A particle in a floor plan of nine rectangles

· A B C
D E · F
G H I ·

The columns are 1, 3, 1 and 3 wide, and the rows, from the top, 1, 1 and 2 high. Bound the lowest eigenvalue λ of the continuum −∇² in the lettered region, with ψ = 0 on its walls. Then bound the probabilities of some well-occupied rectangles.

Bounds, including those on probabilities, are rounded outwards (lower ones down, upper ones up). Gaps and the probabilities' ranges come from the printed bounds.

Enlarging the region lowers λ, so the enclosing 8×4 box gives λ ≥ π²(1/64 + 1/16) ≥ 0.7710. Rounding it into a disc of the same area 24 also lowers it (Faber–Krahn), so λ ≥ 2.4048²π/24 ≥ 0.7570. Along a wall-to-wall chord of length ℓ, the kinetic energy is at least π²/ℓ² per unit probability. Summed over the axis-parallel chords through a point, 1/ℓ² is 1/49 + 1/16 = 65/784 in A; 1/25 + 1/16 = 41/400 in H; 1/16 + 1/16 = 1/8 in E; 1/25 + 1/9 = 34/225 in G; 1/16 + 1/9 = 25/144 in D; 1/49 + 1/4 = 53/196 in C; and no less in B, F and I. So λ ≥ 65π²/784 ≥ 0.8182.

The inscribed 3×4 rectangle AEH gives λ ≤ 25π²/144 ≤ 1.714. A better trial state mixes the normalized ground states of three rectangles, each extended by zero: u₁ on AEH (3×4, level 1.714), u₂ on DEGH (4×3, level 1.714) and u₃ on GHI (5×2, level 2.863). Where they overlap, (∫uᵢuⱼ, ∫∇uᵢ·∇uⱼ) is (0.794, 0.980) for u₁u₂; (0.543, 0.550) for u₁u₃; (0.753, 1.13) for u₂u₃. These are rounded to the safe side, and ψ = 10u₁ + 9u₂ + 2u₃ has ∫ψ² ≥ 376.748 and ∫|∇ψ|² ≤ 560.766, so λ ≤ 1.489.

Hersch's method gives each shared edge its own number p, and adds p∫ψ² over that edge to the energy on one side and −p∫ψ² on the other, which changes nothing in total. Each rectangle then separates into intervals with these Robin coefficients at their ends (∞ at walls), and λ is at least the lowest rectangle's level. The table gives each interval's two coefficients and its ground state, with rounded constants and coordinates measured within the rectangle, and adds up the exact levels, each rounded down.

rectangle | x ends: ground state | y ends: ground state | level ≥
A | (∞, 2.93): sin(0.943x) | (−0.89, ∞): sin(0.568(1−y)) | 0.889 + 0.322 = 1.211
B | (−2.93, 1.68): cosh(2.93(1−x) + 0.65) | (∞, ∞): sin(πy) | −8.612 + 9.869 = 1.257
C | (−1.68, ∞): sinh(1.68(3−x)) | (0.96, ∞): sin(2.02(1−y)) | −2.822 + 4.061 = 1.239
D | (∞, −1.35): sinh(1.06x) | (−0.06, ∞): sin(1.53(1−y)) | −1.127 + 2.345 = 1.218
E | (1.35, ∞): sin(0.858(3−x)) | (−0.16, 0.89): cos(0.685y + 0.23) | 0.736 + 0.469 = 1.205
F | (∞, ∞): sin(πx/3) | (∞, −0.96): sin(0.345y) | 1.096 + 0.119 = 1.215
G | (∞, −0.81): sin(0.741x) | (∞, 0.06): sin(0.822y) | 0.548 + 0.675 = 1.223
H | (0.81, 1.38): sin(0.667(3−x) + 0.45) | (∞, 0.16): sin(0.876y) | 0.445 + 0.766 = 1.211
I | (−1.38, ∞): sinh(1.11(1−x)) | (∞, ∞): sin(πy/2) | −1.231 + 2.467 = 1.236

Hence λ ≥ 1.205, set by E. Subdividing tightens this. Each row below uses the optimal p on its grid for the lower bound, and Rayleigh–Ritz with piecewise biquadratic functions for the upper one. Graded parts grow as 1:3:5:… from both ends.

parts per side | numbers p | functions | lower | upper | gap/upper | time
1 | 9 | 19 | 1.211 | 1.309 | 7.5% | 7 ms
2 equal | 54 | 109 | 1.232 | 1.288 | 4.3% | 20 ms
4 equal | 252 | 505 | 1.253 | 1.281 | 2.2% | 40 ms
8 equal | 1080 | 2161 | 1.265 | 1.279 | 1.1% | 0.1 s
8 graded | 1080 | 2161 | 1.2712 | 1.2770 | 0.45% | 0.1 s
16 graded | 4464 | 8929 | 1.2750 | 1.2768 | 0.14% | 0.5 s

The certificate's 1.205 closes 84% of the gap between the chords' 0.8182 and the upper bound 1.2768.

Add a potential ±v where the ground state has probability P. As a trial state it gives λ(±v) ≤ λ ± vP, so with λ ≤ 1.2768, Hersch's lower bounds on λ(+v) and λ(−v) confine P.

place | v | λ(+v) ≥ | λ(−v) ≥ | proved range of P | best trial state
H | 0.2 | 1.3808 | 1.1604 | 52.0% to 58.2% | 55.2%
E | 0.2 | 1.3381 | 1.2052 | 30.6% to 35.8% | 33.2%
A | 0.5 | 1.2999 | 1.2417 | 4.6% to 7.1% | 5.7%
G | 0.5 | 1.2908 | 1.2534 | 2.8% to 4.7% | 3.7%